Bounding an observable with 2-RDM conditions: 8 electrons in 7 orbitals of the molecule CBOC[SiH3]

The molecule C₂H₉BOSi (SMILES CBOC[SiH3], with its heavy atoms numbered from the left). Bond lengths in Å: C4–Si 1.91; C4–H10 1.09; Si–H14 1.46. We keep 8 electrons in 7 localized RHF/6-31G orbitals, and freeze the other 40. Filled in the mean field: 1 = σ(C4–H10), 2 = σ(C4–Si), 3 = σ(Si–H14), 4 = p(O). Empty: 5 = σ*(C4–Si), 6 = σ*(Si–H14), 7 = σ*(C4–H10).

H = Σ h_pq E_pq + ½ Σ (pq|rs)(E_pq E_rs − δ_qr E_ps), where E_pq = a_p†a_q + b_p†b_q, and a and b annihilate up and down electrons. Our bounds are for this finite model, defined by these rounded integrals, with h_pq = h_qp, (pq|rs) = (qp|rs) = (rs|pq) and all others zero. Repulsion integrals under 10 were replaced by their mean field. All energies are in millihartree.
h11 = −3096, h22 = −3086, h33 = −2355, h44 = −2605, h55 = −2210, h66 = −1767, h77 = −2219, h12 = −153, h13 = −6, h14 = 39, h15 = −40, h16 = 10, h17 = −270, h23 = −74, h24 = −73, h25 = −276, h26 = 17, h27 = −33, h34 = 11, h35 = 104, h36 = −75, h45 = 29, h46 = −8, h47 = 2, h56 = 115, h57 = −8, h67 = −15
(11|11) = 686, (11|22) = 405, (11|33) = 194, (11|44) = 273, (11|55) = 344, (11|66) = 204, (11|77) = 635, (22|22) = 592, (22|33) = 273, (22|44) = 274, (22|55) = 466, (22|66) = 295, (22|77) = 407, (33|33) = 568, (33|44) = 144, (33|55) = 293, (33|66) = 497, (33|77) = 190, (44|44) = 687, (44|55) = 241, (44|66) = 169, (44|77) = 274, (55|55) = 418, (55|66) = 306, (55|77) = 347, (66|66) = 476, (66|77) = 200, (77|77) = 637
(12|12) = 21, (15|15) = 14, (17|17) = 159, (25|25) = 108, (26|26) = 14, (27|27) = 22, (35|35) = 17, (36|36) = 124, (56|56) = 21, (57|57) = 15
(11|12) = 22, (11|16) = −10, (11|25) = 106, (11|26) = −11, (11|27) = 27, (11|35) = −21, (11|36) = 18, (11|47) = −13, (11|56) = −29, (22|12) = 23, (22|15) = 20, (22|17) = 94, (22|23) = 10, (22|25) = 84, (22|26) = −13, (22|35) = −31, (22|36) = 45, (22|56) = −35, (33|17) = 13, (33|25) = −45, (33|26) = 31, (33|36) = −90, (33|46) = −13, (33|56) = −11, (44|17) = 38, (44|25) = 42, (44|26) = −17, (44|27) = −10, (44|36) = 20, (44|45) = −29, (44|46) = 34, (44|47) = 24, (44|57) = −12, (55|12) = 13, (55|15) = 14, (55|17) = 77, (55|25) = 47, (55|35) = −14, (55|36) = 42, (55|56) = −17, (66|15) = 10, (66|17) = 19, (66|25) = −43, (66|26) = 22, (66|36) = −74, (66|46) = −12, (77|12) = 13, (77|17) = −13, (77|25) = 112, (77|26) = −13, (77|27) = 18, (77|35) = −21, (77|36) = 18, (77|47) = −14, (77|56) = −29
(12|15) = 15, (12|27) = 18, (12|57) = 14, (15|27) = 13, (15|57) = 13, (17|25) = 46, (23|36) = 10, (25|26) = −16, (25|36) = −10, (25|56) = −14, (26|56) = −11, (27|57) = 16, (35|56) = 16

We want two-sided bounds on A = m3n6, a charge correlation of σ(Si–H14) and σ*(Si–H14), in the lowest singlet. Which conditions matter for it? The variational 2-RDM (two-electron reduced density matrix) lower bound, or bootstrap, is a semidefinite program. Its unknowns are the one- and two-body moments (expectation values), and it minimizes ⟨H⟩ under conditions that the true state meets. The moments that it finds, the minimizer, need not be those of any state. They can be taken real, and averaged over spin rotations. We start with the sum rules ⟨N⟩ = 8, ⟨E_pq N⟩ = 8⟨E_pq⟩ and ⟨S²⟩ = 0, and with ⟨O†O⟩ ≥ 0 for every O that removes two electrons (the P condition), adds two (Q) or moves one (G). To bound A, we minimize ⟨A⟩ or ⟨−A⟩ instead, with the ceiling ⟨H⟩ ≤ −13581.17, which is just above the energy of multireference CISD (up to two electrons moved from 2222000 or 2202020). We build several such CI states with the help of the exact eigenvector, and pick one with a small error. At each step we try further conditions, going on to larger ones, up to a limit, if none gains much. We shortlist them by their results, and from that list keep the cheapest that narrows the range at least nine tenths as much as the best. Tables also give the gain in the energy bound.

For orbital 1, say, α1 = a1†a1, β1 = b1†b1, α1′ = 1 − α1, n1 = E11, m1 = 2 − n1, S1 is its spin, and z1, s1 and d1 project on zero, single and double occupation. A configuration lists the number of electrons in each orbital. We compare with a trial state, here the lowest singlet eigenvector, at −13581.453. Its main configurations, with their weights rounded down, are 2222000 97.2%, 2202020 0.89%, 0222002 0.81%, 2022200 0.70%, 1122101 0.19%, 2022110 0.02%. Numbers are computed in floating point unless they are called proved. Proved bounds are rounded outwards. Unproved energies and gains can be off by 1 in their last digit, as we round them so that they add up. Working uses the printed numbers, an expectation value given without working uses the unrounded moments, and a 0 may be a small number rounded.

The trial state has ⟨A⟩ = 0.0368. Adding λA to H, made Hermitian, would change its energy by λ⟨A⟩ − ½χλ² to second order, with χ = 0.225 per hartree. So actual states with a small extra energy g can shift ⟨A⟩ by about √(2χg). P, Q and G bound the energy by −13583.308, which is g = 2.138 below the ceiling, and that suggests a range of ±0.0310. Diagonalizing H + λA for all λ shows that actual singlet states within that g shift it by −0.0245 and +0.0375 at most.

Step 1. The range is 0.0136 to 0.0765, a width of 0.0629. We always look at the end that is further from the trial state's value. Here that is the upper end, the minimizer of ⟨−A⟩. We show a few of the moments, rounded, in units of 10⁻⁴. We mostly pick ones that differ a lot from the trial state's, or that A or a test below depends on.
moment | meaning | trial state | minimizer
d7 | σ*(C4–H10) doubly occupied | 85 | 92
m3 | holes in σ(Si–H14) | 187 | 384
n6 | electrons in σ*(Si–H14) | 189 | 386
m3n6 | holes in σ(Si–H14) times electrons in σ*(Si–H14) | 368 | 765
n5n7 | electrons in σ*(C4–Si) times electrons in σ*(C4–H10) | 23 | 91
S5·S7 | spin correlation of σ*(C4–Si) and σ*(C4–H10) | −9 | −12
E63² | a pair from σ(Si–H14) to σ*(Si–H14) | −1901 | −2700
Against the trial state, the minimizer changes the terms of H that move no electrons by +14.74. Among the others, it saves most on moving a pair from σ(Si–H14) to σ*(Si–H14) (−9.91).
With K = n5 + n6 + n7 electrons excited, ⟨K(K − 1)⟩/⟨K⟩ would be 1 for double excitations alone. It is 1.04 in the trial state and 1.72 in the minimizer, whose excitations come in larger bunches.

To find the numbered tests, we scan thousands of simple inequalities at the minimizer, and pick a few that it breaks, favouring short ones with a large estimated gain.

(1) The spin of σ*(C4–H10) can't pair fully with σ(C4–H10) and σ*(C4–Si) at once. They have spin j ≤ 1, and its product with a spin ½ is at least −(j + 1)/2. So S7·(S1 + S5) ≥ −s7.
⟨s7 + S1·S7 + S5·S7⟩ = 18 + (−11) + (−12) = −5, which is impossible. The trial state gives 0.1.

(2) W = S1·S7 − 3 S2·S7 vanishes unless σ*(C4–H10) has an unpaired electron. If only orbital 1 has one too, W ≥ −¾, and if only 2 has, W ≥ −¾. If both have, W is −½ in the quartet and ½ ± ½√13 in the doublets. So, rounding down, W ≥ −(11/8) s7.
⟨(11/8) s7 + S1·S7 − 3 S2·S7⟩ = (11/8)(18) + (−11) − 3(11) = −19.25, which is impossible. The trial state gives 2.4.

Erdahl's T2 condition is ⟨O†O + OO†⟩ ≥ 0 for any sum O of products of a creator followed by two annihilators. The three-body terms cancel.
(3) This tests the amplitude for moving two electrons from σ(C4–Si) and σ*(C4–Si) to σ(C4–H10) and σ*(C4–H10) with the T2 operators u = b7†b2a7, v = a5†a1a7 and w = b7†b1a5, writing (u,v) for ⟨u†v + vu†⟩.
(u,u) = ⟨β2α7β7′ + β2′α7′β7⟩ = ⟨α7 − β2′α7 + β2′β7 − α7β7⟩ = 101 − 24 + 17 − 92 = 2
(v,v) = ⟨α1α5′α7 + α1′α5α7′⟩ = ⟨α7 + α1′α5 − α1′α7 − α5α7⟩ = 101 + 16 − 99 − 19 = −1, which is already impossible
(w,w) = ⟨β1α5β7′ + β1′α5′β7⟩ = ⟨α5 − β1′α5 + β1′β7 − α5β7⟩ = 98 − 21 + 99 − 27 = 149
(u,v) = ⟨a1†b7†b2a5⟩ = −8
(u,w) = ⟨a7†b2†b1a5⟩ = −31
(v,w) = 0
For O = 6u + 4v + w, (O,O) = 36(2) + 16(−1) + 149 + 48(−8) + 12(−31) + 8(0) = −551, which is impossible. The trial state gives 118.

T1 is like T2, but for products of three annihilators. Braces limit O to some orbitals. Three sets in braces give the orbitals for each of O's three factors. We can ask that a few orbitals have a positive reduced density matrix, with only the electron numbers and spins that the other orbitals can complete. Its higher moments are new unknowns, shared with any other condition on those orbitals. The Brillouin conditions are ⟨[H, E_pq]⟩ = 0, which holds in any eigenstate.
A condition's cost is its number of Lagrange multipliers: one for an equation or inequality, and r(r + 1)/2 for each spin block with r rows, which makes 3724 for P, Q and G.
To search for good orbitals for a type of condition, we estimate the gains of many choices for the end that we look at, solve with up to three of the most promising, and list the best for that end. Other candidates may just take the orbitals of a numbered test. In all we solve with 15 conditions, and list 9.
condition | cost | energy gain | least ⟨A⟩ | greatest ⟨A⟩ | width
(3) alone | 1 | 0.233 | 0.0146 | 0.0740 | 0.0594
(1) alone | 1 | 0.048 | 0.0138 | 0.0760 | 0.0622
(2) alone | 1 | 0.089 | 0.0140 | 0.0756 | 0.0616
Brillouin conditions | 21 | 0.000 | 0.0136 | 0.0764 | 0.0628
T1 on {3,5,6} | 37 | 0.323 | 0.0146 | 0.0728 | 0.0582
(1) for every choice of orbitals | 105 | 0.069 | 0.0139 | 0.0759 | 0.0620
density matrix of {3,5,6} | 105 | 0.537 | 0.0155 | 0.0700 | 0.0545
T1 on {2,5}{2,6}{3,5,6} | 130 | 0.424 | 0.0149 | 0.0712 | 0.0563
T2 on {5,7}†{1,2}{5,7} | 172 | 0.456 | 0.0159 | 0.0717 | 0.0558
The Brillouin conditions close 0% of the energy gap, and under 1% of the range. We keep the density matrix of {3,5,6}.

Step 2. We look at the upper end, the minimizer of ⟨−A⟩.
moment | meaning | trial state | minimizer
d7 | σ*(C4–H10) doubly occupied | 85 | 93
n6 | electrons in σ*(Si–H14) | 189 | 357
z2 | σ(C4–Si) empty | 77 | 87
m3n6 | holes in σ(Si–H14) times electrons in σ*(Si–H14) | 368 | 700
E63² | a pair from σ(Si–H14) to σ*(Si–H14) | −1901 | −2601
⟨K(K − 1)⟩/⟨K⟩ is 1.47, against 1.04 in the trial state.

(4) The spin of σ*(C4–H10) can couple to σ(C4–Si) only while that holds one electron, and S2·S7 is −¾ in a singlet and ¼ in a triplet. So S2·S7 ≤ ¼ s2.
⟨¼ s2 − S2·S7⟩ = ¼(18) − 8 = −3.5, which is impossible. The trial state gives 1.2.

(5) W = S1·S7 − S2·S7 vanishes unless σ*(C4–H10) has an unpaired electron. If only orbital 1 has one too, W ≥ −¾, and if only 2 has, W ≥ −¼. If both have, W is 0 in the quartet and ±½√3 in the doublets. So, rounding down, W ≥ −⅞ s7.
⟨⅞ s7 + S1·S7 − S2·S7⟩ = ⅞(13) + (−10) − 8 ≈ −6.6, which is impossible. The trial state gives 2.2.

T2′ extends T2 by letting each of its two squares add its own single annihilators, on any of the same orbitals, to O. Doublet or quartet limits O to that spin. A triangle inequality says that the probabilities of an occupation pattern on three spin orbitals and of its opposite have a nonnegative sum. The stability condition is ⟨[O†, [H, O]]⟩ ≥ 0 for every combination O of the E_pq, which keeps N and S and so can't lower the energy.
We solve with 13 conditions, and list 10.
condition | cost | energy gain | least ⟨A⟩ | greatest ⟨A⟩ | width
density matrix of {2,7} | 15 | 0.037 | 0.0157 | 0.0696 | 0.0539
Brillouin conditions | 21 | 0.004 | 0.0155 | 0.0699 | 0.0544
(4) for every choice of orbitals | 42 | 0.040 | 0.0157 | 0.0696 | 0.0539
density matrix of {1,2,7} | 105 | 0.379 | 0.0179 | 0.0655 | 0.0476
doublet T1 on {1,2}{1,5,7}{2,5,7} | 171 | 0.609 | 0.0194 | 0.0622 | 0.0428
T1 on {1,2}{1,5,7}{2,5,7} | 181 | 0.609 | 0.0194 | 0.0622 | 0.0428
(5) for every choice of orbitals | 210 | 0.050 | 0.0158 | 0.0695 | 0.0537
T2′ on {2,5,7}†{1,7}{1,2,7} | 573 | 0.576 | 0.0192 | 0.0627 | 0.0435
all triangle inequalities | 728 | 0.004 | 0.0155 | 0.0700 | 0.0545
stability condition | 1225 | 0.000 | 0.0155 | 0.0700 | 0.0545
We keep doublet T1 on {1,2}{1,5,7}{2,5,7}.

Step 3. We look at the upper end, the minimizer of ⟨−A⟩. The unit is now 10⁻⁵.
moment | meaning | trial state | minimizer
d7 | σ*(C4–H10) doubly occupied | 853 | 882
m3 | holes in σ(Si–H14) | 1870 | 3164
n6 | electrons in σ*(Si–H14) | 1889 | 3190
m3n6 | holes in σ(Si–H14) times electrons in σ*(Si–H14) | 3677 | 6222
E63² | a pair from σ(Si–H14) to σ*(Si–H14) | −19014 | −24539
⟨K(K − 1)⟩/⟨K⟩ is 1.49, against 1.04 in the trial state.

(6) This tests the amplitude for moving two electrons from σ(C4–Si) and σ*(Si–H14) to σ(C4–H10) and σ*(C4–H10) with the T1 operators u = a1a2a7, v = a1a3a7 and w = a2a3a6.
(u,u) = ⟨α1α2α7 + α1′α2′α7′⟩ = ⟨α7 + α1′α2′ − α1′α7 − α2′α7⟩ = 977 + 82 − 945 − 107 = 7
(v,v) = ⟨α1α3α7 + α1′α3′α7′⟩ = ⟨α7 + α1′α3′ − α1′α7 − α3′α7⟩ = 977 + 265 − 945 − 312 = −15, which is already impossible
(w,w) = ⟨α2α3α6 + α2′α3′α6′⟩ = ⟨α6 + α2′α3′ − α2′α6 − α3′α6⟩ = 1595 + 100 − 127 − 1558 = 10
(u,v) = ⟨−a3†a2α1′ + a3†a2α7⟩ = −(−39) + 17 = 56
(u,w) = ⟨−a1†a7†a6a3⟩ = 0
(v,w) = ⟨a1†a7†a6a2⟩ = −68
For O = u − v − w, (O,O) = 7 + (−15) + 10 − 2(56) − 2(0) + 2(−68) = −246, which is impossible. The trial state gives 29.9.

(7) The spin of σ(C4–Si) can couple to σ*(C4–H10) only while that holds one electron. So S2·S7 ≤ ¼ s7.
⟨¼ s7 − S2·S7⟩ = ¼(191) − 58 = −10.25, which is impossible. The trial state gives 0.9.

We solve with 21 conditions, and list 10. From a long list like this one we also drop some at random, but never the best of all for that end.
condition | cost | energy gain | least ⟨A⟩ | greatest ⟨A⟩ | width
(6) alone | 1 | 0.049 | 0.0197 | 0.0615 | 0.0418
(7) alone | 1 | 0.018 | 0.0195 | 0.0619 | 0.0424
density matrix of {2,7} | 15 | 0.020 | 0.0195 | 0.0619 | 0.0424
Brillouin conditions | 21 | 0.008 | 0.0195 | 0.0621 | 0.0426
T1 on {2,3,5,6} | 220 | 0.115 | 0.0202 | 0.0602 | 0.0400
T1 on {2,3}{6,7}{1,3,5} | 308 | 0.087 | 0.0200 | 0.0609 | 0.0409
density matrices of {1,2,7}, {1,5,6}, {2,3,5} and {2,3,6} | 420 | 0.252 | 0.0213 | 0.0580 | 0.0367
T1 on {5,6,7}{2,3,5,6}{1,2,5,6,7} | 1730 | 0.317 | 0.0218 | 0.0568 | 0.0350
T1 on {1,2,3,5,6,7} | 2695 | 0.444 | 0.0230 | 0.0546 | 0.0316
T2 on {1,2,3,6}†{1,2,3}{5,6,7} | 3294 | 0.190 | 0.0208 | 0.0590 | 0.0382
We keep T1 on {1,2,3,5,6,7}.

For comparison, we add whole conditions to P, Q and G in place of ours.
condition | cost | energy gap | width | width with the Brillouin conditions too
all of T1 | 6958 | 0.241 | 0.0308 | 0.0308
all of T2′ | 74781 | 0.015 | 0.0231 | 0.0231

For the conditions that we kept, the Lagrange multipliers write A and −A as constants plus terms with nonnegative expectation values (sum-of-squares certificates, too long to print). Rounding them and the trial state, checking in exact arithmetic and rounding the result outwards proves 0.0230 ≤ ⟨A⟩ ≤ 0.0546.